A sum of squares for free fermions on a tree of five sites

The c are fermion operators, and n = c†c. There are N particles. Enclose the lowest eigenvalue E₀ of
  (a) H = −n₂ − n₅ − (3c†₁c₂ + 3c†₂c₃ + 3c†₂c₄ + c†₄c₅ + h.c.); N = 3
  (b) H = n₄ − (2c†₁c₂ + 2c†₂c₃ + 3c†₂c₄ + 3c†₄c₅ + h.c.); N = 2

Bounds are rounded outwards (lower ones down, upper ones up). Unless stated otherwise, percentages come from the rounded numbers as printed.

(a) The aim is to write the energy as a constant plus squares A†A, whose means cannot be negative. H is unchanged by complex conjugation and the site permutation (1 3). Average the ground state over the group that these generate, and write ≃ between operators that then have equal means. Then H ≃ −n₂ − n₅ − 12c†₁c₂ − 6c†₂c₄ − 2c†₄c₅. Take
  A₁ = 3c₁ − 4c₂ + 3c₃ + 3c₄
    A₁†A₁ = 9n₁ + 16n₂ + 9n₃ + 9n₄ − (12c†₁c₂ − 9c†₁c₃ − 9c†₁c₄ + 12c†₂c₃ + 12c†₂c₄ − 9c†₃c₄ + h.c.) ≃ 18n₁ + 16n₂ + 9n₄ − 48c†₁c₂ + 18c†₁c₃ + 36c†₁c₄ − 24c†₂c₄
  A₂ = c†₄ + 2c†₅
    A₂†A₂ = 5 − n₄ − 4n₅ − (2c†₄c₅ + h.c.) ≃ 5 − n₄ − 4n₅ − 4c†₄c₅
  A₃ = 3c†₁ + 5c†₂ + 3c†₃ + 3c†₄
    A₃†A₃ = 52 − 9n₁ − 25n₂ − 9n₃ − 9n₄ − (15c†₁c₂ + 9c†₁c₃ + 9c†₁c₄ + 15c†₂c₃ + 15c†₂c₄ + 9c†₃c₄ + h.c.) ≃ 52 − 18n₁ − 25n₂ − 9n₄ − 60c†₁c₂ − 18c†₁c₃ − 36c†₁c₄ − 30c†₂c₄
Let W = 4A₁†A₁ + 9A₂†A₂ + 4A₃†A₃, and compare it with the energy term by term:
operator | coefficient in W | in 36H
c†₁c₂ | 4·(−48) + 4·(−60) = −432 | −432
c†₂c₄ | 4·(−24) + 4·(−30) = −216 | −216
c†₄c₅ | 9·(−4) = −36 | −72
n₂ | 4·16 + 4·(−25) = −36 | −36
n₅ | 9·(−4) = −36 | −36
n₁ | 4·18 + 4·(−18) = 0 | 0
c†₁c₃ | 4·18 + 4·(−18) = 0 | 0
c†₁c₄ | 4·36 + 4·(−36) = 0 | 0
n₄ | 4·9 + 9·(−1) + 4·(−9) = −9 | 0
1 | 9·5 + 4·52 = 253 | 0
So 36H ≃ W − 253 + 9n₄ − 36c†₄c₅. As ⟨W⟩ ≥ 0 and products of n's have means in [0, 1] and the other terms in [−½, ½], E₀ ≥ (−253 − 18)/36 = −271/36 ≥ −7.5278.

For an upper bound, take the state (unnormalized; a ket lists its sites' occupations, and its own creation operators stand in the order of those sites):
  2|11100⟩ − 3|11010⟩ − 6|11001⟩ − 4|10110⟩ − 6|10101⟩ − 3|10011⟩ − 3|01110⟩ − 6|01101⟩ + 3|00111⟩ on sites 1, 2, 3, 4 and 5, with ⟨c†₁c₂⟩ = ⟨c†₂c₃⟩ = 12/41, ⟨c†₂c₄⟩ = 11/41, ⟨c†₄c₅⟩ = 15/41, ⟨n₂⟩ = 47/82, ⟨n₅⟩ = 63/82
This gives −12·(12/41) − 6·(11/41) − 2·(15/41) = −240/41 from the hopping and −47/82 − 63/82 = −55/41 from the site terms. So ⟨H⟩ = −295/41 ≤ −7.1951.

Hence −7.5278 ≤ E₀ ≤ −7.1951, a gap of 5.7% of the energy that the trial state gains by hopping (5.854). Numerically (uncertified) E₀ ≈ −7.2058, so the lower bound has 97% of the slack. Of the unrounded lower bound's slack in the ground state, in shares rounded to add up, the squares in turn hold 15%, 12%, 10%, and the leftover terms 63%.

(b) Average as before. Then H ≃ n₄ − 8c†₁c₂ − 6c†₂c₄ − 6c†₄c₅. Take
  A₁ = 4c₁ − 4c₂ + 3c₄ − c₅
    A₁†A₁ = 16n₁ + 16n₂ + 9n₄ + n₅ − (16c†₁c₂ − 12c†₁c₄ + 4c†₁c₅ + 12c†₂c₄ − 4c†₂c₅ + 3c†₄c₅ + h.c.) ≃ 16n₁ + 16n₂ + 9n₄ + n₅ − 32c†₁c₂ + 24c†₁c₄ − 8c†₁c₅ − 24c†₂c₄ + 8c†₂c₅ − 6c†₄c₅
  A₂ = 2c₁ + 2c₃ − 5c₄ + 5c₅
    A₂†A₂ = 4n₁ + 4n₃ + 25n₄ + 25n₅ + (4c†₁c₃ − 10c†₁c₄ + 10c†₁c₅ − 10c†₃c₄ + 10c†₃c₅ − 25c†₄c₅ + h.c.) ≃ 8n₁ + 25n₄ + 25n₅ + 8c†₁c₃ − 40c†₁c₄ + 40c†₁c₅ − 50c†₄c₅
  A₃ = 3c†₁ + 8c†₂ + 4c†₃ + 6c†₄ + 4c†₅
    A₃†A₃ = 141 − 9n₁ − 64n₂ − 16n₃ − 36n₄ − 16n₅ − (24c†₁c₂ + 12c†₁c₃ + 18c†₁c₄ + 12c†₁c₅ + 32c†₂c₃ + 48c†₂c₄ + 32c†₂c₅ + 24c†₃c₄ + 16c†₃c₅ + 24c†₄c₅ + h.c.) ≃ 141 − 25n₁ − 64n₂ − 36n₄ − 16n₅ − 112c†₁c₂ − 24c†₁c₃ − 84c†₁c₄ − 56c†₁c₅ − 96c†₂c₄ − 64c†₂c₅ − 48c†₄c₅
  (Σn − 2) ≃ −2 + 2n₁ + n₂ + n₄ + n₅, whose mean is 0
Let W = 8A₁†A₁ + 3A₂†A₂ + A₃†A₃ − 64(Σn − 2):
operator | in W | in 48H
c†₁c₂ | 8·(−32) − 112 = −368 | −384
c†₂c₄ | 8·(−24) − 96 = −288 | −288
c†₄c₅ | 8·(−6) + 3·(−50) − 48 = −246 | −288
n₄ | 8·9 + 3·25 − 36 − 64 = 47 | 48
n₁ | 8·16 + 3·8 − 25 − 64·2 = −1 | 0
c†₁c₄ | 8·24 + 3·(−40) − 84 = −12 | 0
c†₁c₅ | 8·(−8) + 3·40 − 56 = 0 | 0
n₂ | 8·16 − 64 − 64 = 0 | 0
c†₂c₅ | 8·8 − 64 = 0 | 0
n₅ | 8 + 3·25 − 16 − 64 = 3 | 0
c†₁c₃ | 3·8 − 24 = 0 | 0
1 | 141 − 64·(−2) = 269 | 0
So 48H ≃ W − 269 + n₁ + n₄ − 3n₅ − 16c†₁c₂ + 12c†₁c₄ − 42c†₄c₅. Thus E₀ ≥ (−269 − 3 − 8 − 6 − 21)/48 = −307/48 ≥ −6.3959.

For an upper bound, take the state:
  2|11000⟩ + 4|10010⟩ + 4|10001⟩ − 2|01100⟩ + 5|01010⟩ + 7|01001⟩ + 4|00110⟩ + 4|00101⟩ + 3|00011⟩ on sites 1, 2, 3, 4 and 5, with ⟨c†₁c₂⟩ = ⟨c†₂c₃⟩ = 48/155, ⟨c†₂c₄⟩ = 37/155, ⟨c†₄c₅⟩ = 67/155, ⟨n₄⟩ = 66/155
This gives −8·(48/155) − 6·(37/155) − 6·(67/155) = −1008/155 from the hopping and 66/155 from the site terms. So ⟨H⟩ = −942/155 ≤ −6.0774.

Hence −6.3959 ≤ E₀ ≤ −6.0774, a gap of 4.9% of the energy that the trial state gains by hopping (6.503). Numerically E₀ ≈ −6.0883, so the lower bound has 97% of the slack. The squares hold 1%, 2%, 5%, and the leftover terms 92%.